The magnetization curve of the spin-(½, 3/2) Heisenberg chain with single-ion anisotropy

Each cell n ∈ ℤ has spins aₙ and bₙ of lengths ½ and 3/2 (ħ = 1), and

H = H₀ − h Sᶻ_total, with H₀ = Σₙ [aₙ·bₙ + bₙ·aₙ₊₁ + 0.25 (bᶻₙ)²].

Bound M, the ground state's Sᶻ per cell, for h ≥ 0.

Bounds on energies, M and h are rounded outwards (lower ones down, upper ones up). Widths come from the printed bounds.

Let e(h) be the ground-state energy per cell. At h = 2.8, the translates of

K = 0.45 a₁·b₁ + 0.55 a₂·b₂ + 0.55 b₁·a₂ + 0.45 b₂·a₃ + 0.125 (bᶻ₁)² + 0.125 (bᶻ₂)² − 0.6 aᶻ₁ − 1.6 aᶻ₂ − 0.6 aᶻ₃ − 1.4 bᶻ₁ − 1.4 bᶻ₂

add up to H. The lowest sectors of K begin at −4.312 for total Sᶻ = 3/2 (20 states), −4.308 for 5/2 (12), −4.095 for 7/2 (5) and −3.5375 for 9/2 (1). So e(2.8) ≥ −4.312.

Below, L ≤ e comes in the same way from clusters of up to seven spins, with the best added operator that cancels between translates. These are separate certificates, which are not printed, and L(2.8) = −4.2828 improves on the bound from K. A matrix-product state with ⟨H₀⟩ ≤ ε and magnetization m (both rounded safely) gives e ≤ U = ε − hm, rounded up. Reversing all spins shows that M ≥ 0 for h > 0. A ground state at h is a trial state at h′, so (h′ − h)M ≤ U(h) − L(h′), and the best h′ on each side gives the last column. A cluster certificate proves M = 2 for h > 4.138.

h | ε | m | U | L | proved M
0 | −1.7921 | 0 | −1.7921 | −1.815 | within ±0.35
0.4 | −1.6626 | 0.6316 | −1.9152 | −1.931 | 0.25 to 0.92
0.8 | −1.4807 | 1 | −2.2807 | −2.2829 | 0.87 to 1.01
1.2 | −1.4807 | 1 | −2.6807 | −2.6827 | 0.9945 to 1.0014
1.6 | −1.4807 | 1 | −3.0807 | −3.0827 | 0.9972 to 1.0018
2 | −1.4807 | 1 | −3.4807 | −3.4827 | 0.9981 to 1.0027
2.4 | −1.4807 | 1 | −3.8807 | −3.8828 | 0.9986 to 1.0053
2.8 | −1.4807 | 1 | −4.2807 | −4.2828 | 0.99 to 1.25
3.2 | −0.5702 | 1.3086 | −4.7577 | −4.778 | 1.18 to 1.47
3.6 | 0.0622 | 1.4945 | −5.318 | −5.343 | 1.35 to 1.65
4 | 1.0193 | 1.745 | −5.9607 | −5.975 | 1.54 to 1.95
4.4 | 2.0625 | 2 | −6.7375 | −6.7375 | 2

The trial energy −1.4807 − h exceeds L(0.8) by at most 0.0022 and L(2.8) by at most 0.0021, so 1 − 0.0022/(h − 0.8) ≤ M ≤ 1 + 0.0021/(2.8 − h) in between. For 1.3 ≤ h ≤ 2.3, this keeps M within 0.9956 to 1.0042, where 1 is 1/2 of saturation. The trial state at h = 0.8 has, averaged over n, ⟨aᶻₙ⟩ = −0.312, ⟨bᶻₙ⟩ = 1.312, ⟨aₙ·bₙ⟩ = −0.978, ⟨bₙ·aₙ₊₁⟩ = −0.978 and ⟨(bᶻₙ)²⟩ = 1.903.

At h = 2, the rows 0.8 and 2.8 give (−2.2829 + 3.4807)/1.2 ≤ M ≤ (−3.4807 + 4.2828)/0.8. That interval depends on the cluster (a run of sites in the order a₁, b₁, a₂, …) as follows.

best of up to three clusters of each length, by the sum of both L | L(0.8) | L(2.8) | M(2) | width, as a part of saturation | time
b₁a₂b₂ | −2.348 | −4.609 | 0.94 to 1.42 | 24% | 0.1 s
a₁…b₂ | −2.329 | −4.33 | 0.95 to 1.07 | 6.0% | 0.2 s
b₁…b₃ | −2.291 | −4.321 | 0.991 to 1.051 | 3.0% | 0.5 s
a₁…b₃ | −2.289 | −4.289 | 0.993 to 1.011 | 0.90% | 0.9 s
first table (up to 7 spins) | −2.2829 | −4.2828 | 0.9981 to 1.0027 | 0.23% | 7 s

The rounded table can't prove an exactly flat plateau, but it limits how wide one can be. A state of magnetization M has ⟨H₀⟩ ≥ L + hM for every row of the first table. To be a ground state it must lie at or below every trial energy, which is possible only between the fields listed here for chosen values of M.

M | ⟨H₀⟩ ≥ | lowest h | highest h
0 | −1.815 | 0 | (−1.6626 + 1.815)/0.6316 ≤ 0.25
1 | −1.4827 | (−1.4827 + 1.6626)/(1 − 0.6316) ≥ 0.48 | (−0.5702 + 1.4827)/(1.3086 − 1) ≤ 2.96